Two qubits with antisymmetric exchange, and two modes with rotating-wave and bond coupling

With Pauli matrices X, Y, Z and untruncated oscillators a and b, in units of a's quantum,
H = 0.25(Z₁ + Z₂) − 0.5(X₁Z₂ − Z₁X₂) + a†a + 1.5b†b + [(0.5X₁ − 0.5iY₁)a† + h.c.] + 0.2(X₁Z₂ − Z₁X₂)(b + b†).
Bound the ground energy E from below, by sums of squares and by constraints on the ground state's moments.

Bounds are rounded outwards (lower ones down, upper ones up). Gaps and percentages come from the printed numbers, unless stated otherwise.

H is real. A Ritz state with up to 6 quanta gives E ≤ −1.38448380, which is S ≈ 0.266 below the uncoupled level at −1.118. Dropping the squares A†A with A = 0.5X₁ − 0.5iY₁ + a and 1.5A†A with A = (2/15)(X₁Z₂ − Z₁X₂) + b leaves −83/150 − 0.25(Z₁ − Z₂) − 0.5(X₁Z₂ − Z₁X₂) + (4/75)Y₁Y₂, so E ≥ −1.7149, a gap of 1.2 S.

Any other squares A†A may be dropped too, if what remains acts on the qubits alone. Letting A combine a, a†, b, b† and qubit operators of the same symmetry gives −1.4162, closing 90% of that gap. Further terms in A, the best pair first, with the runners-up in brackets:
Z₁a and Z₁a†: −1.3937, 97% closed (in their place, the pair with Z₁Z₂a would reach about −1.3939 and that with Z₁X₂a −1.3987).
X₁X₂b and X₁X₂b†: −1.3880, 99% closed (in their place, the pair with iY₁X₂b would reach about −1.3887 and that with X₁b −1.3887).
iY₁Z₂a and iY₁Z₂a†: −1.3865, 99% closed (in their place, the pair with iY₁a would reach about −1.3865 and that with iY₁b −1.3866).
iY₁b and iY₁b†: −1.38536, 99.7% closed (in their place, the pair with X₁b would reach about −1.38542 and that with X₁Z₂b −1.38565).

Pruned and rounded, such a certificate is H = R + Σ Qᵢⱼvᵢ†vⱼ, with Q positive semidefinite and given by its lower triangle:
v = (X₁, iY₁, X₁Z₂, iY₁X₂, Z₁X₂, iZ₁Y₂, Z₁Z₂, a, a†, b),
Q = [0.326; 0.023, 0.339; 0.042, 0.081, 0.051; −0.119, −0.069, −0.029, 0.055; −0.009, −0.018, −0.032, 0.006, 0.029; 0.075, 0.044, 0.019, −0.034, −0.004, 0.023; −0.126, −0.244, −0.071, 0.088, 0.015, −0.056, 0.214; 0.378, −0.371, −0.043, −0.066, 0.01, 0.042, 0.131, 0.91; 0.122, 0.129, 0.043, −0.066, −0.01, 0.042, −0.131, 0, 0.09; 0, 0, 0.2, 0, −0.2, 0, 0, 0, 0, 1.5].
Expanding reproduces H's terms with oscillators, for example:
X₁a: 0.378 + 0.122 = 0.5
iY₁a: 0.371 + 0.129 = 0.5
X₁Z₂b: 0.2
Z₁X₂b: −0.2
a†a: 0.91 + 0.09 = 1
b†b: 1.5
X₁Z₂a: −0.043 + 0.043 = 0
iY₁X₂a: 0.066 − 0.066 = 0
Z₁X₂a: 0.01 − 0.01 = 0
iZ₁Y₂a: −0.042 + 0.042 = 0
What remains is R = −1.127 − 0.012X₁ + 0.296Z₁ + 0.25X₂ + 0.158Z₂ + 0.036X₁X₂ − 0.08X₁Z₂ − 0.086Y₁Y₂ + 0.262Z₁X₂ + 0.162Z₁Z₂, whose lowest eigenvalue gives E ≥ −1.437. This short version closes 84% of the first gap.

Allowing every A that is linear in the oscillators is the same as minimizing ⟨H⟩ over moments of degree 2 with all ⟨A†A⟩ ≥ 0, and gives −1.384502. An eigenstate also has ⟨[H, O]⟩ = 0, which that optimum violates. Of the most violated cases, these four gain most, with shares from unrounded bounds:
[H, iY₁Z₂b] = −0.2Z₁ − 0.2iX₁Y₂ + Z₁b + 0.5X₁Z₂b − 1.5iY₁Z₂b − 0.4(Z₁b² + Z₁b†b) − Z₁Z₂ab − Z₁Z₂a†b has the mean −0.0011. Imposed alone, it closes 1.6% of what is left.
[H, Z₁b] = 0.2X₂ − 0.2iY₁Z₂ − 1.5Z₁b + iY₁Z₂b − X₁ab + X₁a†b − i(Y₁ab + Y₁a†b) − 0.4i(Y₁Z₂b² + Y₁Z₂b†b) has the mean 9.7e-4. Imposed alone, it closes 1.6% of what is left.
[H, X₁Z₂b] = −0.2 + 0.2Y₁Y₂ − 1.5X₁Z₂b + 0.5iY₁Z₂b + Z₁Z₂ab − Z₁Z₂a†b has the mean 6.0e-4. Imposed alone, it closes 1.1% of what is left.
[H, iY₁b] = −0.2(X₁X₂ + Z₁Z₂) + 0.5X₁b − 1.5iY₁b + X₁X₂b + Z₁Z₂b − Z₁ab − Z₁a†b − 0.4(X₁X₂b² + X₁X₂b†b + Z₁Z₂b² + Z₁Z₂b†b) has the mean 8.1e-4. Imposed alone, it closes under 1% of what is left.
A ground state has ⟨O†[H, O]⟩ ≥ 0 as well, since O cannot lower its energy. The cases that limit the fourth moments are
O = a²: ⟨X₁a†²a − iY₁a†²a + 2a†²a²⟩ ≤ 0.
O = ab: ⟨0.5X₁a†b†b − 0.5iY₁a†b†b + 0.2(X₁Z₂a†b†a − Z₁X₂a†b†a) + 2.5a†b†ab⟩ ≤ 0.
O = b²: ⟨0.4(X₁Z₂b†²b − Z₁X₂b†²b) + 3b†²b²⟩ ≤ 0.

In the table O runs over the products whose commutator fits the degree, and ⟨Oᵢ†[H, Oⱼ]⟩ is a positive matrix.
constraints | moments | lower bound | gap/S | time
degree 2: squares | 125 | −1.384502 | 6.8e-5 | 20 ms
and [H, O] | 125 | −1.384495 | 4.2e-5 | 20 ms
and O†[H, O] | 125 | −1.384495 | 4.2e-5 | 50 ms
degree 4: squares alone | 571 | −1.384502 | 6.8e-5 | 0.7 s
and O†[H, O] for O = a², ab, b² | 571 | −1.38448393 | 4.9e-7 | 0.5 s
and [H, O] | 571 | −1.38448384 | 1.5e-7 | 0.7 s
and O†[H, O] | 571 | −1.38448382* | 7.5e-8 | 2 s
*Proved, but the solver was too inaccurate to tell whether these constraints give more.
Squares of degree 4 alone gain nothing, as their quartic terms cannot cancel. The solver's residuals are bounded with the ground state's ‖aᵏψ‖ ≤ 1 and ‖bᵏψ‖ ≤ (4/15)ᵏ, which follow from taking those powers for O. Maximizing ⟨H⟩ under the last row's constraints gives E ≤ −1.3844838 with no trial state.

With ⟨H⟩ held below the Ritz bound, the sixth row encloses these moments of the equal mixture of ground states:
moment | first row's optimum (uncertified) | proved
⟨Z₁⟩ | −0.123 | [−0.1234, −0.1233]
⟨Z₂⟩ | −0.566 | [−0.5663, −0.5662]
⟨X₁Z₂⟩ | 0.946 | [0.9461, 0.9462]
⟨Z₁X₂⟩ | −0.722 | [−0.7220, −0.7219]
⟨X₁a⟩ | −0.273 | [−0.2733, −0.2732]
⟨iY₁a⟩ | −0.144 | [−0.1437, −0.1436]
⟨X₁Z₂b⟩ | −0.218 | [−0.2183, −0.2182]
⟨Z₁X₂b⟩ | 0.191 | [0.1913, 0.1914]
⟨a²⟩ | 0.065 | [0.0648, 0.0649]